Density-matrix conditions for a 10-site piece of the triangular lattice in the Hubbard model

The sites, with one orbital each, lie on a triangular grid:

 1   2   3
   4       5   6
 7   8       9  10

The 13 nearest-neighbour bonds are 1–2–3, 5–6, 7–8, 9–10, 1–4, 2–4, 3–5, 4–7, 4–8, 5–9, 6–9 and 6–10. The Hamiltonian is H = −t Σ hᵢⱼ + U Σ nᵢ↑nᵢ↓, where hᵢⱼ = Σσ (c†ᵢσ cⱼσ + h.c.) hops along a bond. Here t = 1 and U = 2, so energies are in units of t.

We bound E₀, the lowest energy of this finite lattice model with eight electrons and any spin, by minimizing ⟨H⟩ under conditions that every two-electron density matrix obeys. The dual solutions are verified in interval arithmetic.

Bounds are rounded outwards (lower ones down, upper ones up). Gaps, gains and their percentages come from the printed numbers.

The one-electron levels are −2.721, −2.562, −1.301, −0.584, 0.394, 1 (twice), 1.254, 1.562 and 1.959, so eight free electrons close a shell below a gap of 0.978. The best determinant found gives E₀ ≤ −11.0755 and a Lanczos vector of spin 0 over 44,100 determinants gives E₀ ≤ −11.6350, a correlation energy of 0.5595.

Averaged over spin rotations and the four permutations of the sites that preserve H, the one- and two-electron density matrices have 1331 distinct entries, which fix ⟨H⟩ and are tied by ⟨Σnᵢ⟩ = 8 and ⟨c†c(Σnᵢ − 8)⟩ = 0. Condition D asks for ⟨A†A⟩ ≥ 0 for every combination A of products cc, which gives blocks of 55 singlet and 45 triplet pairs. Alone, it lets all 28 electron pairs take the ground state of two electrons with the one-body terms divided by 7. That energy is at least −0.7567 for a singlet and −0.7547 for a triplet, so E₀ ≥ 28×(−0.7567) = −21.1876. This puts 5.21 electrons in one orbital.

Q does the same for c†c†, and G for c†c less a constant, with 100 charge and 100 spin operators. T1 and T2 ask for ⟨A†A + AA†⟩ ≥ 0 with A made of ccc or of c†cc, in which three-electron terms cancel; T2 has 1000 spin-½ and 450 spin-3/2 operators. Symmetry splits the blocks further.

conditions | largest block | seconds | E₀ ≥ | gap/correlation energy
DQ | 38 | 1.6 | −12.703 | 191%
DG | 66 | 2.4 | −11.761 | 23%
DQG | 66 | 2.9 | −11.7237 | 16%
DQG + T1 | 184 | 10 | −11.6808 | 8.2%
DQG + T2 terms within a bond | 66 | 3.3 | −11.7219 | 16%
DQG + T2 terms on any two sites | 182 | 5.1 | −11.6907 | 10%
DQG + T1 + T2 | 560 | 150 | −11.6425 | 1.3%

The optima found violate the missing conditions by these lowest eigenvalues, for A with a unit vector of coefficients over distinct products of spin orbitals.

optimum | Q (singlet, triplet) | G (charge, spin) | T1 (spin ½, 3/2) | T2 (spin ½, 3/2)
D | −3.0, −3.0 | −11, −16 | −3.0, −3.0 | −16, −16
DQ | imposed | −0.18, −0.22 | −0.070, −0.026 | −0.28, −0.23
DG | −0.035, ≥ 0 | imposed | −0.038, −0.0065 | −0.044, −0.014
DQG | imposed | imposed | −0.0099, −0.0057 | −0.014, −0.0091
DQG + T1 | imposed | imposed | imposed | −0.0095, −0.0054

A most violated T2 operator at the DQG optimum has 1%, 47% and 52% of its weight on one, two and three sites. Of the 0.0812 that T1 and T2 gain together, T1 alone brings 53% and T2 within bonds 2%. Taking one block out of DQG lowers its unrounded bound by 0.223 for G's spin block, 0.062 for D's singlets, 0.037 for Q's singlets, 0.024 for G's charge block and 0.006 for D's triplets, and by under 0.001 for Q's triplets. Some of the uncertified optimal moments compare with the symmetry-averaged trial state's as follows.

moment | DQ | DQG | all five | trial state
⟨n₁⟩ | 0.834 | 0.839 | 0.839 | 0.839
⟨n₂⟩ | 0.848 | 0.850 | 0.846 | 0.846
⟨n₃⟩ | 0.931 | 0.961 | 0.969 | 0.970
⟨n₄⟩ | 0.784 | 0.770 | 0.761 | 0.760
⟨n₅⟩ | 0.888 | 0.899 | 0.908 | 0.909
⟨n₁↑n₁↓⟩ | 0.050 | 0.102 | 0.111 | 0.112
⟨n₂↑n₂↓⟩ | 0.053 | 0.119 | 0.128 | 0.128
⟨n₃↑n₃↓⟩ | 0.084 | 0.141 | 0.153 | 0.155
⟨n₄↑n₄↓⟩ | 0.033 | 0.099 | 0.112 | 0.113
⟨n₅↑n₅↓⟩ | 0.068 | 0.127 | 0.140 | 0.142
⟨h₁₂⟩ | 1.345 | 1.335 | 1.363 | 1.369
⟨h₁₄⟩ | 0.969 | 0.976 | 0.984 | 0.985
⟨h₂₃⟩ | 0.837 | 0.876 | 0.844 | 0.837
⟨h₂₄⟩ | 0.842 | 0.865 | 0.874 | 0.875
⟨h₃₅⟩ | 1.431 | 1.384 | 1.429 | 1.435
⟨S₁·S₂⟩ | −0.461 | −0.258 | −0.262 | −0.263
⟨S₁·S₄⟩ | −0.236 | −0.124 | −0.116 | −0.115
⟨S₂·S₃⟩ | −0.193 | −0.124 | −0.101 | −0.097
⟨S₂·S₄⟩ | −0.167 | −0.091 | −0.083 | −0.082
natural occupation 3 | 1.949 | 1.937 | 1.939 | 1.940
natural occupation 4 | 1.872 | 1.843 | 1.885 | 1.892
natural occupation 5 | 0.051 | 0.116 | 0.101 | 0.097
natural occupation 6 | 0.051 | 0.052 | 0.048 | 0.047

As the electron number N varies, the first three rungs give these lower bounds.

N | best determinant | trial spin | E₀ ≤ | DQ | DG | DQG | last gap/correlation energy
4 | −9.6522 | 0 | −9.8240 | −10.001 | −9.8262 | −9.8254 | 0.81%
5 | −10.659 | 1/2 | −10.866 | −11.237 | −10.910 | −10.898 | 15%
6 | −11.312 | 0 | −11.658 | −12.240 | −11.712 | −11.695 | 11%
7 | −11.376 | 1/2 | −11.770 | −12.642 | −11.908 | −11.872 | 26%
8 | −11.0755 | 0 | −11.6350 | −12.703 | −11.761 | −11.7237 | 16%
9 | −9.900 | 1/2 | −10.410 | −11.745 | −10.710 | −10.632 | 44%
10 | −8.299 | 0 | −8.866 | −10.233 | −9.279 | −9.117 | 44%